A renormalized lower bound for a spin-½ chain with XXZ, ZIZ and XX terms

Each site n ∈ ℤ has a spin ½, with Pauli matrices Xₙ, Yₙ, Zₙ, and

H = Σₙ [XₙXₙ₊₁Zₙ₊₂ − ZₙZₙ₊₂ − 0.5 XₙXₙ₊₁].

Bound the ground-state energy per site, e, by consistent marginals that a matrix-product tensor compresses.

Bounds are rounded outwards (lower ones down, upper ones up). Gaps come from the printed numbers.

Take the matrix-product state with A(↑) = [[0, −2], [−2, 0]] and A(↓) = [[5, 0], [0, 1]]. On the entries 11, 12, 22 of a symmetric M, its transfer map M → ΣAMAᵀ is [[25, 0, 4], [0, 9, 0], [4, 0, 1]], with leading eigenvalue 13 + 4√10 ≈ 25.65. Contracting with the fixed point [[0.860, 0], [0, 0.140]] (shown rounded) on both sides gives ⟨XₙXₙ₊₁Zₙ₊₂⟩ = −0.2812, ⟨ZₙZₙ₊₂⟩ = 0.8137 and ⟨XₙXₙ₊₁⟩ = 0.3157, so e ≤ −1.2527. Bond dimension χ = 32 gives e ≤ −1.256051. The best product state found has −1.109927, which puts the correlation energy at about 0.146124. Gaps to −1.256051, in brackets below, are fractions of that.

Minimizing the energy over density matrices of a window whose left and right marginals agree gives e ≥ −1.50001 on 3 sites (167%), −1.323 on 4 (46%), −1.2585 on 5 (1.7%), −1.2584 on 6 (1.6%), −1.25659 on 7 (0.37%) and −1.25631 on 8 (0.18%), the last in 14 s.

Beyond six sites, keep only ω = (1⊗W⊗1)ρ(1⊗W⊗1)ᵀ, of side 4χ², where W sends the inner spins to the product of their matrices: ↑↑ → [[4, 0], [0, 4]], ↑↓ → [[0, −2], [−10, 0]], ↓↑ → [[0, −10], [−2, 0]], ↓↓ → [[25, 0], [0, 1]], and so on. If R and L multiply in one more spin's matrix on the right and on the left, the next length's ω′ ⪰ 0 has tr_right ω′ = (1⊗R)ω(1⊗R)ᵀ and tr_left ω′ = (L⊗1)ω(L⊗1)ᵀ. The state is also averaged over the rotation by π about z, which the six-site ρ must respect. The true state meets all these conditions whatever the tensor, so each entry below is a lower bound on e. A column ends when it stalls, closes the gap or grows costly.

sites | side of ρ | the tensor above | a χ = 3 tensor with energy −1.25542 | a χ = 4 tensor with energy −1.25575
8 | 256 | −1.25648 (0.29%), 0.2 s | −1.25632 (0.18%), 0.5 s | −1.25631 (0.18%), 3 s
12 | 4096 | −1.25640 (0.24%), 0.2 s | −1.25620 (0.10%), 1 s | −1.256118 (0.046%), 12 s
16 | 65536 | −1.25640 (0.24%), 0.4 s | −1.25620 (0.10%), 3 s | −1.256115 (0.044%), 25 s
24 | 2²⁴ | not run | −1.25620 (0.10%), 5 s | −1.256115 (0.044%), 50 s

Compression leaves a gap of 0.000064 at best in this table, 4.0 times smaller than the 0.000259 of eight full sites. A random χ = 2 tensor gives −1.25640 (0.24%) on 12 sites. Altogether −1.256115 ≤ e ≤ −1.256051. The lower bound comes from the table's entry for 16 sites and χ = 4, and the upper from the state with χ = 32, by separate certificates that are not printed.

uncertified mean | optimum on 16 sites, χ = 4 | a trial state of large χ
XₙXₙ₊₁Zₙ₊₂ | −0.3011 | −0.3010
ZₙZₙ₊₂ | 0.7867 | 0.7869
XₙXₙ₊₁ | 0.3367 | 0.3364